Weighted clusters for the spin-1 Heisenberg model with single-ion anisotropy on the honeycomb lattice, Δ = 1, D = −1

Spins 1 sit on the infinite honeycomb lattice. Its 2D cell has two sites (A1, A2), and A2(−1,0) is A2 shifted by (−1,0) cells. Each cell's three bonds are equivalent, with J = 1: A1–A2, A1–A2(−1,0), A1–A2(0,−1).
H = Σ J (SˣᵢSˣⱼ + SʸᵢSʸⱼ + Δ SᶻᵢSᶻⱼ) + D Σ (Sᶻᵢ)² counts each bond once, with Δ = 1, D = −1 and ħ = 1. Bound the ground-state energy per site, e.

Bounds are rounded outwards (lower ones down, upper ones up). Unless stated otherwise, gaps and percentages come from the printed numbers.

Let t be the mean of ⟨SˣSˣ + SʸSʸ⟩ over the bonds, z that of ⟨SᶻSᶻ⟩ over the bonds and q that of ⟨(Sᶻ)²⟩ over the sites. Then e = 1.5 t + 1.5 z − q. One bond splits by its total Sᶻ, with levels −2, 1, −1, −1, 1, 1. (Sᶻ)² is 0 or 1. Term by term, e ≥ −(3/2) × 2 − 1 = −4.0000.

Any state bounds e from above. These repeat a unit along the given cell vectors, perhaps with commuting or disjoint gates on top, so that interval arithmetic can evaluate them on the infinite lattice.
optimized unit | repeated by | e ≤
two unentangled spins | (1,0) (0,1) | −2.5 + 10⁻⁶
one 10-site cluster | (2,−3) (1,1) | −2.6616
two 10-site clusters joined by three 3-site and three 2-site gates | (3,2) (2,−2) | −2.7230

For Anderson's cluster bound, spread one cell's total couplings, 3 for t, 3 for z and −2 for q, over the matching terms in a cluster, to make an operator W. Averaged over its symmetry copies, ⟨W⟩ = 2e in the ground state, so e ≥ λ/2 for its lowest eigenvalue λ. The weights can be tuned, and other terms added with weights that cancel over equivalent places, since neither changes that average. These are five of 14 clusters tried with tuned weights, each the best trade-off of bound and simplicity in its size range, except III, picked as a weaker contrast:
I, A1 with its three neighbours: A1, A2, A2(−1,0), A2(0,−1)
II, A1 with two of its three neighbours and two further sites: A1, A2(−1,0), A2(0,−1), A1(−1,0), A1(0,−1)
III, a hexagon: A1, A2, A1(1,0), A2(1,−1), A1(1,−1), A2(0,−1)
IV, A1 with two of its three neighbours and four further sites: A1, A2(−1,0), A2(0,−1), A1(1,−1), A1(−1,1), A1(−1,0), A1(0,−1)
V, A1 with its three neighbours and four further sites: A1, A2, A2(−1,0), A2(0,−1), A1(1,−1), A1(−1,1), A1(−1,0), A1(0,−1)

The table has certified lower bounds on e, with the number of free weights in brackets. The gap is from a row's best bound to the best trial state's energy, relative to 2.0563, that state's depth below the infinite-temperature energy −2/3.
cluster | sites | bonds | equal weights | tuned weights | added pair terms | added three-site terms | gap | seconds
I | 4 | 3 | −2.8874 | −2.7979 (1) | none free | none free | 3.6% | 0.4
II | 5 | 4 | −2.9724 | −2.9190 (4) | −2.9106 (11) | −2.9104 (34) | 9.1% | 0.8
III | 6 | 6 | −2.9104 | none free | none free | none free | 9.1% | 0.3
IV | 7 | 6 | −2.8543 | −2.7754 (7) | −2.7343 (21) | −2.7335 (76) | 0.51% | 4
V | 8 | 7 | −2.8462 | −2.7510 (10) | −2.7297 (34) | not run | 0.33% | 5
On V, tuned weights close 77% of the gap from −2.8462 and added pair terms 17%. The 4 sites of I beat the 6 of III by 0.1125.

Number the sites of V from 1 to 8. Each row's terms share its weight evenly.
for | terms | equal weight | mean in a ground state of that W | tuned weight
t | 1–2 | 3/7 | −0.565 | 0.5
t | 1–3, 1–4 | 6/7 | −0.372 | 1.3
t | 3–6, 4–5 | 6/7 | −0.524 | 0.6
t | 3–7, 4–8 | 6/7 | −0.524 | 0.6
z | 1–2 | 3/7 | −0.859 | 0.2
z | 1–3, 1–4 | 6/7 | −0.735 | 2.2
z | 3–6, 4–5 | 6/7 | −0.833 | 0.3
z | 3–7, 4–8 | 6/7 | −0.833 | 0.3
q | 1 | −0.25 | 0.875 | −0.8
q | 2 | −0.25 | 0.920 | 0
q | 3, 4 | −0.5 | 0.859 | −1.4
q | 5, 6 | −0.5 | 0.931 | 0.1
q | 7, 8 | −0.5 | 0.931 | 0.1
Equal weights let t be −0.565 on 1–2 but −0.372 on the equivalent 1–3. Tuning gives these two terms the weights 0.50 and 0.65, and both means become −0.412 in a mixture of the tuned W's lowest states. For total Sᶻ = 0, 1, 2, 3, 4, W's lowest levels are −5.5027, −5.5042, −5.5030, −5.3362, −5.0589, and no other sector goes below the least of them. With these rounded weights, interval Cholesky factorization proves W ≥ −5.5042, so e ≥ −2.7521. The table's −2.7510 comes from a separate certificate, with the weights tuned to seven decimals.

That optimum still tells apart operators that the lattice makes equivalent. Added terms equalize the sets (a), (b) and (c) in turn, each the best of up to four tried, using eleven of the 24 further free weights.
set | added terms | mean just before its turn | weight
(a) | SˣSˣ + SʸSʸ on 1–5, 1–6 | 0.151 | 0.011
(a) | SˣSˣ + SʸSʸ on 1–7, 1–8 | 0.151 | 0.122
(a) | SˣSˣ + SʸSʸ on 2–3, 2–4 | 0.186 | 0.101
(a) | SˣSˣ + SʸSʸ on 3–4 | 0.132 | −0.421
(a) | SˣSˣ + SʸSʸ on 5–8, 6–7 | 0.194 | 0.186
(a) | SˣSˣ + SʸSʸ on 7–8 | 0.146 | 0.001
(b) | Sᶻ₁Sᶻ₅, Sᶻ₁Sᶻ₆ | 0.796 | 0.008
(b) | Sᶻ₁Sᶻ₇, Sᶻ₁Sᶻ₈ | 0.796 | 0.395
(b) | Sᶻ₂Sᶻ₃, Sᶻ₂Sᶻ₄ | 0.802 | −0.171
(b) | Sᶻ₃Sᶻ₄ | 0.790 | −0.874
(b) | Sᶻ₆Sᶻ₇, Sᶻ₅Sᶻ₈ | 0.844 | 0.527
(b) | Sᶻ₇Sᶻ₈ | 0.825 | 0.115
(c) | Sᶻ₂Sᶻ₅, Sᶻ₂Sᶻ₆ | −0.843 | −0.289
(c) | Sᶻ₄Sᶻ₇, Sᶻ₃Sᶻ₈ | −0.820 | 0.289
The 13 earlier weights are now 0.175, 1.079, 0.866, 0.88, 0.148, 1.092, 0.877, 0.883, −0.426, 0, −1.445, −0.065, −0.064. With this rounding, W ≥ −5.4671, so e ≥ −2.7336, a gain of 0.0185. With unrounded weights, the three steps bring 56.1%, 40.4% and 3.5% of the gain. The table's −2.7297 comes from a separate certificate, with all 34 free weights tuned to seven decimals.

The best lower bound is the table's entry for V with added pair terms, whose certificate isn't printed. So −2.7297 ≤ e ≤ −2.7230, which is 0.2230 to 0.2297 below the unentangled state's −2.5. Diagonalizing 10 sites with periods (2,−3) (1,1) gives an uncertified −2.7386, which the lower bound rules out for the infinite lattice.
uncertified mean | optimum of cluster V | best trial state | difference × coefficient in e
t | −0.3425 | −0.3087 | 0.0507
z | −0.8624 | −0.8841 | −0.0326
q | 0.9224 | 0.9338 | −0.0114
The last column adds up to 0.0067, which is cluster V's gap.

Retuning cluster IV, without added terms, at other values of D gives these bounds, beside its uncertified means:
D | e ≥ | t | z | q
−1.75 | −3.4647 | −0.33 | −0.89 | 0.94
−1.5 | −3.2315 | −0.36 | −0.87 | 0.93
−1.25 | −3.0014 | −0.40 | −0.84 | 0.91
−0.75 | −2.5549 | −0.51 | −0.76 | 0.87
−0.5 | −2.3426 | −0.59 | −0.70 | 0.83
0 | −1.9625 | −0.87 | −0.44 | 0.67
Used as a trial state at another D, the original ground state has energy e + (q)(D + 1), which can't be below that row's bound. Since e ≤ −2.7230, D = −0.5 gives q ≥ (−2.3426 + 2.7230)/0.5 ≥ 0.760 and D = −1.75 gives q ≤ (−3.4647 + 2.7230)/(−0.75) ≤ 0.989.